Contact forces on a line: energy bounds for AABBC with masses 1 : 1 : 1

Particles on a continuous line, at zero total momentum, have H = Σpᵢ²/2mᵢ − Σgᵢⱼ δ(xᵢ − xⱼ), with ħ = 1, masses m_A = 1, m_B = 1 and m_C = 1, and couplings g_AA = 2, g_AB = 2, g_AC = 0, g_BB = 3 and g_BC = 3. Like particles are bosons. Bound the bottom E of the spectrum of AABBC, and test its stability.

Bounds given as decimals are rounded outwards (lower ones down, upper ones up), and decimal values of ε down. Percentages come from the printed numbers.

Pairs. If the kinetic energy is shared out as Σaᵢⱼpᵢⱼ², with pᵢⱼ conjugate to xᵢ − xⱼ, each attractive pair contributes at least −g²/4a. With μ the reduced mass, the naive a = 1/(8μ) drops the pairs' overall motion, and Hall and Post's a = (mᵢ + mⱼ)/(2μΣm) does not. Their optimized version also mixes spectators' momenta into each pᵢⱼ (particles are numbered alphabetically). Percentages are gaps to the best upper bound, relative to its size.
The attractive pairs AA, AB, BB and BC get a = (1/4, 1/4, 1/4, 1/4) and E ≥ −4 + 4 × (−4) − 9 + 2 × (−9) = −47 (141%), or a = (2/5, 2/5, 2/5, 2/5) and E ≥ −5/2 + 4 × (−5/2) − 45/8 + 2 × (−45/8) = −235/8 (51%). With p₁₂ = (p₁ − p₂)/2, p₁₃ = (p₁ − p₃)/2 − (7/102)p₂ − (13/102)p₄ − (19/102)p₅, p₃₄ = (p₃ − p₄)/2 and p₃₅ = (p₃ − p₅)/2 + (3/22)(p₁ + p₂) + (3/44)p₄, the shares can be a = (0.45261, 0.42297, 0.54613, 0.58735), rounded down, and E ≥ −23.45 (20%).

Orderings. Cut space into the orderings of the particles, and split each contact's g into shares y and y′ for the two orderings that meet there. In one ordering, give the particles numbers u that step up by y from left to right. Completing the squares |∂ᵢΨ + 2mᵢuᵢΨ|², with Σmu shifted to 0, absorbs those shares and leaves the energy ε = −2[Σmu² − (Σmu)²/Σm], so E ≥ min ε. One choice is y = g/2. Another is Barta's, 2mᵢuᵢ = −∂ᵢ ln ψ for ψ = exp(−Σκᵢⱼ|xᵢ − xⱼ|) with κ = μg, and then ε is ψ's local energy. Mirror images are counted together.
Here κ = 1 (AA), 1 (AB), 0 (AC), 3/2 (BB) and 3/2 (BC).
ordering | ε for y = g/2 | 2mu from ψ | its ε
AABBC | −158/5 | −3, −1, −1, 2, 3 | −12
AABCB | −158/5 | −3, −1, −1, 0, 5 | −18
AACBB | −98/5 | −3, −1, −3, 2, 5 | −24
ABABC | −122/5 | −3, −3, 1, 2, 3 | −16
ABACB | −68/5 | −3, −3, 1, 0, 5 | −22
ABBAC | −97/5 | −3, −3, 0, 3, 3 | −18
ABBCA | −128/5 | −3, −3, 0, 3, 3 | −18
ABCAB | −77/5 | −3, −3, 0, 1, 5 | −22
ABCBA | −34 | −3, −3, 0, 3, 3 | −18
ACABB | −48/5 | −3, −3, −1, 2, 5 | −24
ACBAB | −19 | −3, −3, 0, 1, 5 | −22
BAABC | −122/5 | −5, −1, 1, 2, 3 | −20
BAACB | −68/5 | −5, −1, 1, 0, 5 | −26
BABAC | −68/5 | −5, −1, 0, 3, 3 | −22
BACAB | −4 | −5, −1, 0, 1, 5 | −26
BBAAC | −88/5 | −5, −2, 1, 3, 3 | −24
Halving is limited by ABCBA, where u = (0, 1, 5/2, 4, 5) and E ≥ −2[193/4 − (25/2)²/5] = −34 (74%). Barta's choice is limited by BAACB, and gives E ≥ −26 (33%).

Best shares. Maximizing min ε, with y + y′ ≥ g at each contact, is a convex problem, whose solution is rounded here. The last column compares its multipliers with the orderings' probabilities in the best one-term trial state, each rounded so that they add up to 1.
ordering | y | ε | probability
AABBC | 1, 0.37, 1.5, 1.08 | −19.66 | 0.091 / 0.115
AABCB | 1, 0.225, 0.994, 1.92 | −19.65 | 0.079 / 0.083
AACBB | 1, −0.721, 2.006, 1.5 | −19.65 | 0.074 / 0.067
ABABC | 0.467, 1.63, 0.689, 0.948 | −19.64 | 0.077 / 0.086
ABACB | 0.389, 1.775, −0.287, 2.052 | −19.64 | 0.065 / 0.062
ABBAC | 0.445, 1.5, 1.311, 0.158 | −19.65 | 0.073 / 0.078
ABBCA | 0.301, 1.5, 1.552, −0.158 | −19.65 | 0.080 / 0.080
ABCAB | 0.258, 1.557, 0.287, 1.77 | −19.65 | 0.058 / 0.056
ABCBA | 0.23, 1.448, 1.448, 0.23 | −19.65 | 0.039 / 0.040
ACABB | 0.07, 0.721, 1.378, 1.5 | −19.65 | 0.055 / 0.050
ACBAB | −0.039, 1.443, 0.622, 1.699 | −19.66 | 0.060 / 0.056
BAABC | 1.533, 1, 0.664, 0.862 | −19.65 | 0.062 / 0.060
BAACB | 1.611, 1, −0.432, 2.138 | −19.65 | 0.051 / 0.044
BABAC | 1.555, 0.8, 1.336, 0.039 | −19.65 | 0.058 / 0.054
BACAB | 1.742, 0.432, 0.432, 1.742 | −19.66 | 0.022 / 0.020
BBAAC | 1.5, 1.2, 1, −0.07 | −19.64 | 0.056 / 0.049
So E ≥ −19.66, and with six decimals in y, E ≥ −19.65 (0.82%, 0.1 s).

Upper bounds. The state exp(−Σ c × gap between neighbours) is continuous if each rate c depends only on the two groups that the gap separates, and an ordering then has weight Π1/c, as does its mirror image.
Barta's ψ has c = 3 (A|ABBC), 5 (B|AABC), 3 (C|AABB), 4 (AA|BBC), 6 (AB|ABC), 6 (AC|ABB), 7 (BB|AAC) and 5 (BC|AAB), and the weighted mean of its ε gives E ≤ −19.14. Rates (3.3, 4.7, 3.4, 4.5, 6, 6, 6.7, 5.4) give −19.41, and a sum of six such terms gives −19.49 (6.2 s).

Result. The same method bounds the fragments, whose energies are the break-up thresholds. For the whole cluster, −19.65 ≤ E ≤ −19.49. The thresholds obey E(ABBC) ≥ −12.81, E(AABB) ≥ −11.86, E(BBC) + E(AA) ≥ −10.00 and E(AABC) ≥ −6.65, and the rest are no lower than the last, so AABBC is stable by at least 6.6.